Cutting a C₁₃H₁₃ radical with one hexagon into fragments: lower bounds in the Hubbard model

The molecule is C₁₃H₁₃, with the SMILES [CH2]C=C(C=C)c1ccc(C=C)cc1. Its 13 carbons, numbered in that order, have one π orbital each, and the 13 bonds are 1–2–3–4–5, 6–7–8–9–10–11, 12–13, 3–6, 6–13 and 9–12. The Hamiltonian is H = −t Σ hᵢⱼ + U Σ nᵢ↑nᵢ↓, where hᵢⱼ = Σσ (c†ᵢσ cⱼσ + h.c.) hops along a bond. Here t = 1 and U = 6, so energies are in units of t.

We bound E₀, the lowest energy of this finite lattice model with 13 π electrons, using interacting pieces of at most six atoms.

Bounds are rounded outwards (lower ones down, upper ones up). Gaps and percentages come from the printed numbers.

From above, the best determinant found gives −4.190 and a matrix-product state of bond dimension 200 gives E₀ ≤ −5.480, with a hopping energy of −10.1. For a lower bound, put xᵢ = nᵢ − 1 and qᵢ = xᵢ²/2. Since Σxᵢ = 0, the on-site terms equal 6Σqᵢ. If H is cut into pieces, E₀ is at least the sum of their lowest eigenvalues, each taken over all electron numbers N and spins S (Anderson's bound).

Start with the hexagons with linking pieces. A linking piece is a bond that those rings miss, with its neighbours if that makes at most six. Each term is shared equally among those of the five pieces that contain it. Like pieces share a row.

piece | how many | N, S | energy ≥
−h₁₂ − (1/3)(h₂₃ + h₃₄ + h₃₆) + 6q₁ + 2(q₂ + q₃ + q₄) + (3/2)q₆ | 2 | 5, 1/2 | −1.1991
−(1/3)(h₂₃ + h₃₄ + h₃₆) − (1/2)(h₆₇ + h₆,₁₃) + 2(q₂ + q₃ + q₄) + (3/2)q₆ + 3(q₇ + q₁₃) | 1 | 6, 0 | −0.9421
−(1/2)(h₆₇ + h₆,₁₃ + h₈₉ + h₉,₁₂) − (h₇₈ + h₁₂,₁₃) + (3/2)q₆ + 3(q₇ + q₈ + q₉ + q₁₂ + q₁₃) | 1 | 6, 0 | −2.5878
−(1/2)(h₈₉ + h₉,₁₂) − (h₉,₁₀ + h₁₀,₁₁) + 3(q₈ + q₉ + q₁₂) + 6(q₁₀ + q₁₁) | 1 | 5, 1/2 | −1.3864

So E₀ ≥ −2×1.1991 − 0.9421 − 2.5878 − 1.3864 = −7.3145. The pieces' ground states disagree: ⟨h₂₃⟩ is 0.32 in {1, 2, 3, 4, 6} but 0.81 in {2, 3, 4, 6, 7, 13} (the symmetry-averaged trial state has 0.64), and ⟨q₈⟩ is 0.028 in {8, 9, 10, 11, 12} but 0.115 in {6, 7, 8, 9, 12, 13} (the trial state has 0.063). Moving a little of a term to the piece where it contributes the higher energy raises the sum.

The next table tunes the shares, then adds a free-electron piece that spans the whole graph (its minimum is −Σ|one-electron levels|), and then lets overlapping pieces trade terms Sᵢ·Sⱼ, xᵢxⱼ and longer hops that cancel in the sum. A piece that lies inside a larger one is dropped.

pieces | how many | atoms in each | equal | tuned | free piece | trades | gap/hopping energy | seconds
bonds | 13 | 2 | −13.277 | −13.001 | −11.412 | −11.412 | 59% | 0.4
stars (an atom and its neighbours) | 10 | 3–4 | −7.830 | −6.518 | −6.518 | −6.434 | 9.4% | 0.7
connected triples | 16 | 3 | −8.721 | −7.292 | −7.292 | −7.227 | 17% | 0.9
hexagons with linking pieces | 5 | 5–6 | −7.315 | −6.058 | −6.058 | −5.937 | 4.5% | 6.4
connected sets of four | 23 | 4 | −8.487 | −6.388 | −6.388 | −6.201 | 7.1% | 4.4
bonds with all their neighbours | 10 | 4–6 | −7.820 | −6.135 | −6.135 | −5.996 | 5.1% | 7.9

For the hexagons with linking pieces, the three steps remove 69%, 0% and 7% of the equal shares' gap.

Here is a whole certificate on the hexagons with linking pieces, with the shares from the column “tuned” rounded. Copies are images under the symmetries of H. A piece's slack is its mean in the symmetry-averaged trial state less its bound.

piece | copies | N, S | energy ≥ | slack
−h₁₂ − 0.7h₂₃ − 0.1(h₃₄ + h₃₆) + 6q₁ + 5.8q₂ + 1.6q₃ + 0.2q₄ | 2 | 5, 1/2 | −0.887 | 0.051
−0.2(h₂₃ + h₃₄) − 0.8h₃₆ − 0.5(h₆₇ + h₆,₁₃) + 2.8q₃ + 5.5q₆ + 0.5(q₇ + q₁₃) | 1 | tie, 5 to 7 electrons | −1.019 | 0.218
−0.5(h₆₇ + h₆,₁₃) − (h₇₈ + h₁₂,₁₃) − 0.6(h₈₉ + h₉,₁₂) + 0.5q₆ + 5.5(q₇ + q₁₃) + 5.8(q₈ + q₁₂) + 1.7q₉ | 1 | 6, 0 | −1.954 | 0.180
−0.4(h₈₉ + h₉,₁₂) − (h₉,₁₀ + h₁₀,₁₁) + 0.2(q₈ + q₁₂) + 4.3q₉ + 6(q₁₀ + q₁₁) | 1 | 5, 1/2 | −1.338 | 0.104

So E₀ ≥ −2×0.887 − 1.019 − 1.954 − 1.338 = −6.085. The slacks of all copies add up to 0.604, which is this certificate's gap up to rounding, and 36% of that lies in the piece on {2, 3, 4, 6, 7, 13}. The best entry in the table of all the cuts gives −5.937 ≤ E₀ ≤ −5.480.